A donor in a prolate valley and a parabolic well

The masses along x, y and z are 1, 1 and 20. In effective atomic units H = ½p_x² + ½p_y² + 0.025p_z² + 0.00625z² − 1/r. Enclose E, the lowest level with L_z = m = 2 and even parity under z → −z, in the 3D continuum.

Bounds are rounded outwards (lower ones down, upper ones up), and each ε up to which W ≥ 0 is proved is rounded down. Gaps and percentages come from the printed numbers.

Without the attraction the spectrum starts at E₀ = 0.0125, the zero-point energy of the well.

Lowering every inverse mass to 0.05 and dropping the harmonic term leaves a Coulomb level with n = 3, so E ≥ −1/(2·0.05·3²) ≥ −1.11112. The kinetic energy contains 0.025(p_x² + p_y² + p_z²) and 0.475(p_x² + p_y²). Each can take part of the charge, as a Coulomb problem in 3 and 2 dimensions with n ≥ 3 and 5/2. Shares in the ratio 0.45 : 5.9375 give E ≥ −1/12.775 ≥ −0.07828. From above, the trial function r² e^(−λr) with nℓ = 3d has ⟨H⟩ = (121/280)λ² − (1/3)λ + 0.0125/λ², and λ = 0.55 gives E ≤ −0.01128.

To prove E ≥ ε, show that H − ε has no negative eigenvalue. For a share t of the kinetic energy, write H − ε = [t(p² + λ²)/2 − 1/r] + W. The bracket is diagonal in the Sturmians, which are Coulomb functions with the common exponent λ and ⟨1/r⟩ = 1. Its entries are tλn − 1, with n = radial nodes + ℓ + 1, so only the first few are negative. W is a sum of squares ‖Xψ‖². Projecting each Xψ on a few Sturmians can only lower it, and leaves a finite matrix (Bazley–Fox).

Take t = 0.05, λ = 2.9 and ε = −0.21026, so that W = 0.475(p_x² + p_y²) + 0.00625z² + 0.00001. Drop the last term, which is positive. Let c₁ to c₈ be ψ's coefficients on (nℓ) = 3d, 4d, 5d, 5g, 6d, 6g, 7d, 7g. The bracket is nonnegative on all others, and on these it gives
  −0.565c₁² − 0.42c₂² − 0.275c₃² − 0.275c₄² − 0.13c₅² − 0.13c₆² + 0.015c₇² + 0.015c₈².
Projected on n ≤ 5, the term in p_x² + p_y² adds
  3.490(c₁ + (17√6/114)c₂ − 0.1149c₃ + (25√7/266)c₄ − (2√14/133)c₅ + 0.07863c₆)²
  + 3.698(c₂ + (9√14/119)c₃ − (√42/714)c₄ − (4√21/119)c₅ + 0.2153c₆)²
  + 2.500(c₃ − (√3/54)c₄ + (√6/4)c₅ − (√30/54)c₆)²
  + 1.531(c₄ + (√10/10)c₆)²
  + 1.378(c₅)²
  + 1.378(c₆)².
The term in z² adds
  0.001538(c₁ − (√6/2)c₂ + (√21/7)c₃ + (5√7/7)c₄ − (√14/28)c₅ − (√70/14)c₆)²
  + 0.002306(c₂ − (3√14/7)c₃ − (10√42/63)c₄ + (3√21/14)c₅ + 2.114c₆ − (√21/21)c₇ − (√2310/63)c₈)².
The sum has the diagonal 2.93, 3.75, 2.57, 1.48, 2.29, 1.63, 0.0151, 0.0163. Eliminating c₈ down to c₁ gives the pivots 0.016, 0.015, 1.63, 2.24, 1.30, 1.70, 2.26, 1.69. With no negative pivots, E ≥ −0.21026.

Now every square is projected on n ≤ N + 1 and ℓ ≤ max ℓ + 1. The upper bound is Rayleigh–Ritz's on n ≤ N, with its own λ, and both are checked in interval arithmetic.
N | max ℓ | functions | λ | t | lower | upper | gap/binding | seconds, given λ
3 | 2 | 1 | 3.5 | 0.048 | −0.30 | −0.011 | 3.7 | 0.08
4 | 3 | 2 | 2.9 | 0.05 | −0.22 | −0.013 | 2.7 | 0.08
5 | 4 | 4 | 2.6 | 0.049 | −0.17 | −0.043 | 1.6 | 0.1
7 | 6 | 9 | 2.6 | 0.039 | −0.130 | −0.054 | 0.98 | 0.09
9 | 8 | 16 | 2 | 0.042 | −0.083 | −0.0594 | 0.31 | 0.09
12 | 11 | 30 | 1.5 | 0.049 | −0.0691 | −0.0620 | 0.092 | 0.1
16 | 15 | 56 | 1.2 | 0.049 | −0.06557 | −0.06396 | 0.021 | 0.1
22 | 19 | 108 | 1.5 | 0.049 | −0.06494 | −0.06452 | 0.0054 | 0.1
30 | 23 | 198 | 2 | 0.034 | −0.064778 | −0.064680 | 0.0013 | 0.2
42 | 29 | 378 | 2.5 | 0.022 | −0.0647438 | −0.0647309 | 1.7e-4 | 0.5
57 | 37 | 684 | 3 | 0.016 | −0.06474007 | −0.06473907 | 1.3e-5 | 1
The binding energy obeys 0.07723907 ≤ E₀ − E ≤ 0.07724007, and relative gaps use its lower end. The earlier lower bounds fall short of the best upper one by 1350% (heaviest mass), 18% (split charge) and 188% (the worked projection).

At N = 30 and ε = −0.064778, W = 0.483(p_x² + p_y²) + 0.008|p_z − ½iz|² + 0.00425z² + 0.000778. Without the term in p_x² + p_y², the bound is −1.6; without |p_z − ½iz|², the bound is −0.06489; without z², the bound is −0.0691.

Keeping only the lowest angular momenta, at N = 30 and the same λ, with t searched afresh:
max ℓ | its weight in ψ at N = 57 (uncertified) | lower | upper
2 | 0.5698 | none found | −0.0138
4 | 0.2291 | none found | −0.0439
6 | 0.1072 | −0.092 | −0.054
8 | 0.0501 | −0.0742 | −0.0595
10 | 0.0233 | −0.0668 | −0.0620

At N = 30 and λ = 2, a small t leaves more Sturmians with tλn < 1, and a large t makes W ≥ 0 fail sooner:
t | 1/(tλ) | W ≥ 0 is proved up to ε = | lower
0.003 | 167 | 0.00575 | none found
0.009 | 55.6 | −0.00775 | none found
0.02 | 25.0 | −0.03250 | −0.064767
0.034 | 14.7 | −0.06400 | −0.064778
0.042 | 11.9 | −0.08200 | −0.0821

The best Ritz function's moments (uncertified), with the first trial's in brackets, are ⟨1/r⟩ ≈ 0.151 (0.183), ⟨x² + y²⟩ ≈ 70.7 (39.7), ⟨z²⟩ ≈ 0.852 (6.61), ⟨p_x² + p_y²⟩ ≈ 0.147 (0.259) and ⟨p_z²⟩ ≈ 0.295 (0.0432).

Other levels, bounded the same way:
sector | level | lower | upper | level − E ≥ | ≤
m = 0, even in z | 1 | −1.050929 | −1.050888 | −0.986190 | −0.986147
m = 1, even in z | 1 | −0.181448 | −0.181447 | −0.116709 | −0.116706

Varying the coefficient of z²:
coefficient of z² | E₀ | binding at least | at most
0.001 | 0.005 | 0.075383 | 0.075384
0.004 | 0.01 | 0.076808 | 0.076813
0.00625 | 0.0125 | 0.077239 | 0.077241
0.016 | 0.02 | 0.07795 | 0.07806